A particle in a floor plan of twelve rectangles

· A · B
C D E F
G H I J
K L · ·

The columns are 2, 4, 1 and 1 wide, and the rows, from the top, 4, 2, 1 and 4 high. Bound the lowest eigenvalue λ of the continuum −∇² in the lettered region, with ψ = 0 on its walls. How is the kinetic energy shared between the directions?

Bounds, including the ranges in percent, are rounded outwards (lower ones down, upper ones up). Gaps and those ranges come from the printed bounds.

Enlarging the region lowers λ, so the enclosing 8×11 box gives λ ≥ π²(1/64 + 1/121) ≥ 0.2357. Rounding it into a disc of the same area 68 also lowers it (Faber–Krahn), so λ ≥ 2.4048²π/68 ≥ 0.2671. Along a wall-to-wall chord of length ℓ, the kinetic energy is at least π²/ℓ² per unit probability. Summed over the axis-parallel chords through a point, 1/ℓ² is 1/121 + 1/64 = 185/7744 in D and H; 1/64 + 1/49 = 113/3136 in C, F, G and J; 1/121 + 1/36 = 157/4356 in L; 1/49 + 1/36 = 85/1764 in K; 1/121 + 1/16 = 137/1936 in A; 1/64 + 1/9 = 73/576 in E and I; and no less in B. So λ ≥ 185π²/7744 ≥ 0.2357.

The inscribed 6×7 rectangle CDGHKL gives λ ≤ 85π²/1764 ≤ 0.4756. A better trial state mixes the normalized ground states of three rectangles, each extended by zero: u₁ on CDGHKL (6×7, level 0.4756), u₂ on ADHL (4×11, level 0.6985) and u₃ on CDEFGHIJ (8×3, level 1.251). Where they overlap, (∫uᵢuⱼ, ∫∇uᵢ·∇uⱼ) is (0.629, 0.224) for u₁u₂; (0.443, 0.158) for u₁u₃; (0.554, 0.131) for u₂u₃. These are rounded to the safe side, and ψ = 10u₁ + 3u₂ + u₃ has ∫ψ² ≥ 159.924 and ∫|∇ψ|² ≤ 72.4835, so λ ≤ 0.4533.

Hersch's method gives each shared edge its own number p, and adds p∫ψ² over that edge to the energy on one side and −p∫ψ² on the other, which changes nothing in total. Each rectangle then separates into intervals with these Robin coefficients at their ends (∞ at walls), and λ is at least the lowest rectangle's level. The table gives each interval's two coefficients and its ground state, with rounded constants and coordinates measured within the rectangle, and adds up the exact levels, each rounded down.

rectangle | x ends: ground state | y ends: ground state | level ≥
A | (∞, ∞): sin(πx/4) | (−0.51, ∞): sinh(0.490(4−y)) | 0.616 − 0.241 = 0.375
B | (∞, ∞): sin(πx) | (−3.08, ∞): sinh(3.08(4−y)) | 9.869 − 9.487 = 0.382
C | (∞, −0.55): sinh(0.277x) | (−0.15, ∞): sin(0.676(2−y)) | −0.077 + 0.457 = 0.380
D | (0.55, 0.82): sin(0.476(4−x) + 0.53) | (−0.06, 0.51): cos(0.385y + 0.15) | 0.226 + 0.148 = 0.374
E | (−0.82, 1.14): sinh(0.747(1−x) + 0.78) | (0.38, ∞): sin(0.972(2−y)) | −0.558 + 0.944 = 0.386
F | (−1.14, ∞): sinh(0.657(1−x)) | (0.52, 3.08): sin(0.904(2−y) + 0.29) | −0.432 + 0.816 = 0.384
G | (∞, −0.34): sin(0.475x) | (0.01, 0.15): cos(0.391y − 0.026) | 0.225 + 0.153 = 0.378
H | (0.34, 1.14): sin(0.457(4−x) + 0.38) | (0.11, 0.06): cos(0.409y − 0.26) | 0.209 + 0.167 = 0.376
I | (−1.14, 1.29): sinh(1.12(1−x) + 1.3) | (∞, −0.38): sin(1.28y) | −1.263 + 1.645 = 0.382
J | (−1.29, ∞): sinh(0.960(1−x)) | (∞, −0.52): sin(1.14y) | −0.923 + 1.309 = 0.386
K | (∞, −0.33): sin(0.488x) | (∞, −0.01): sin(0.386y) | 0.238 + 0.149 = 0.387
L | (0.33, ∞): sin(0.532(4−x)) | (∞, −0.11): sin(0.307y) | 0.282 + 0.093 = 0.375

Hence λ ≥ 0.374, set by D. Subdividing tightens this. Each row below uses the optimal p on its grid for the lower bound, and Rayleigh–Ritz with piecewise biquadratic functions for the upper one. Graded parts grow as 1:3:5:… from both ends.

parts per side | numbers p | functions | lower | upper | gap/upper | time
1 | 15 | 31 | 0.376 | 0.407 | 7.6% | 8 ms
2 equal | 78 | 157 | 0.384 | 0.403 | 4.7% | 20 ms
4 equal | 348 | 697 | 0.3920 | 0.4010 | 2.2% | 60 ms
8 equal | 1464 | 2929 | 0.3961 | 0.4003 | 1.0% | 0.2 s
8 graded | 1464 | 2929 | 0.3979 | 0.3999 | 0.50% | 0.3 s
16 graded | 6000 | 12001 | 0.39921 | 0.39979 | 0.15% | 0.8 s

The certificate's 0.374 closes 81% of the gap between Faber–Krahn's 0.2671 and the upper bound 0.39979.

Let T be the ground state's kinetic energy along the x axis. Multiplying that term by t is the same as dividing lengths along the axis by √t, and the new level is at most 0.39979 + (t − 1)T.

t | lower | upper | hence
0.25 | 0.18532 | 0.18578 | T ≤ 0.286
0.64 | 0.30316 | 0.30393 | T ≤ 0.269
0.81 | 0.34928 | 0.35015 | T ≤ 0.266
1.21 | 0.4518 | 0.4530 | T ≥ 0.247
1.44 | 0.5082 | 0.5095 | T ≥ 0.246
4 | 0.45 | 1.08 | T ≥ 0.0167

With 0.39921 ≤ λ ≤ 0.39979, T is 61% to 67% of λ along x (the best trial state has 64.3%).